Weighted cluster bounds for the infinite-U Hubbard model on the dimerized chain at n = 1/2

Spin-½ electrons move on an infinite one-dimensional lattice with sites A and B in each cell, and the operators c are projected so that no site is doubly occupied. Each cell's bonds, with the far end's cell offset in brackets, are of two types:
  α (strong): A–B, with t = 1
  β (weak): B–A(1), with t = 0.5
Each site has two bonds.

  H = −Σ_bonds t T_ij,

with T_ij = Σ_σ (c†_iσ c_jσ + h.c.) and n_i = n_i↑ + n_i↓. There are n = 1/2 electrons per site, or 1 per cell, and e is the ground-state energy per site. How well do clusters of 2 to 10 sites bound e from below?

Bounds are rounded outwards (lower ones down, upper ones up). Unless stated otherwise, gaps and percentages come from the printed numbers.

Single bonds. First write H as a sum of two-site operators h.
  α, 1 per cell: h = −T_12. With N = 0 to 2 electrons the lowest levels are 0, −1 and 0.
  β, 1 per cell: h = −0.5 T_12. The levels are 0, −0.5 and 0.
The minima add, so e ≥ [−1 − 0.5]/2 = −0.7500.

Upper bounds come from trial states. Uncorrelated sites, filled at random, have energy 0. A Fermi sea with one fixed spin direction on each site (a net spin of 0.25 per site) gives e ≤ −0.531772. A matrix-product state of bond dimension 16 gives e ≤ −0.531772, with Sᶻ = 1/2 per cell. A gap is the distance from a lower bound to −0.531772, relative to the energy 0.531772 gained over the uncorrelated sites.

Anderson's clusters. Averaging a ground state over the lattice's symmetries keeps its energy and gives equivalent terms equal means. All sites are equivalent. So if a cluster operator h has the same total coefficient, for each type of term, as one cell of H − μ Σ n_i, then 2e − μ = ⟨h⟩, which is at least the lowest level λ of h over all sectors of particle number and Sᶻ. Each bound has its own best μ, and a cluster's means refer to a mixture of the lowest states of h with the right density. The table gives the lower bound on e when each total is shared equally, and when the shares are optimized. Sites are named by position, so B1 is site B of cell 1.
row | sites | bonds | largest sector | equal weights | optimized | gap | seconds
(a) | A0 B0 A1 | 1α 1β | 6 | −0.559017 | −0.559017 | 5.1% | <0.1
(b) | A0 B0 A1 B1 | 2α 1β | 12 | −0.559017 | −0.559017 | 5.1% | <0.1
(c) | A0 B0 A1 B1 A2 | 2α 2β | 30 | −0.547226 | −0.538676 | 1.3% | <0.1
(d) | A0 B0 A1 B1 A2 B2 | 3α 2β | 90 | −0.546675 | −0.538676 | 1.3% | <0.1
(e) | A0 B0 A1 B1 A2 B2 A3 | 3α 3β | 210 | −0.542303 | −0.533945 | 0.41% | 0.3
(f) | A0 B0 A1 B1 A2 B2 A3 B3 | 4α 3β | 560 | −0.541991 | −0.533945 | 0.41% | 0.2
(g) | A0 B0 A1 B1 A2 B2 A3 B3 A4 | 4α 4β | 1680 | −0.539706 | −0.532556 | 0.15% | 1
(h) | A0 B0 A1 B1 A2 B2 A3 B3 A4 B4 | 5α 4β | 4200 | −0.539531 | −0.532556 | 0.15% | 4
Optimized, (c) with 5 sites beats every equal-weight row.

Number the sites as listed, from 1. Row (c) has bonds α 12 34, β 23 45. Its optimized weights, at μ = 0, round to
  h = −0.21 T_12 − 0.79 T_34 − 0.29 T_23 − 0.21 T_45.
With 0, 1, 2, … electrons the lowest levels are about 0.00, −0.87, −1.077, −1.077, −0.87, 0.00. The proved minimum gives e ≥ −1.077353/2 ≥ −0.538677. A separate certificate, not shown, has less rounded coefficients, and its own minimum over all particle numbers gives −0.538676.

Row (g) has bonds α 12 34 56 78, β 23 45 67 89. In its certificate, at μ = 0, h is the sum over rows of the coefficient times the average of the operators.
operators | equal share | mean at equal shares (uncertified) | optimized coefficient, rounded
T_ij on α bonds, total −1:
  T_12 | 1/4 | 0.97 | −0.016
  T_34 | 1/4 | 0.93 | −0.285
  T_56 | 1/4 | 0.92 | −0.438
  T_78 | 1/4 | 0.85 | −0.261
T_ij on β bonds, total −0.5:
  T_23 | 1/4 | 0.25 | −0.075
  T_45 | 1/4 | 0.26 | −0.184
  T_67 | 1/4 | 0.29 | −0.177
  T_89 | 1/4 | 0.48 | −0.064
The levels are about 0.00, −0.52, −0.83, −1.049, −1.065, −1.065, −1.049, −0.83, −0.52, 0.00. The proved minimum gives e ≥ −1.065113/2 ≥ −0.532557. A separate certificate with less rounded coefficients gives −0.532556. Equal weights let ⟨T_89⟩ exceed ⟨T_23⟩ by 0.23, and the optimum brings both to about 0.27.

Reweighting (g) gains 0.007150, or 90% of its gap at equal weights. By the unrounded bounds of separate runs, reweighting only T_ij gives over 99% of that gain and only n_i gives under 1%.

Result: −0.532556 ≤ e ≤ −0.531772, a gap of 0.15%. The lower bound comes from the separate certificate for row (g).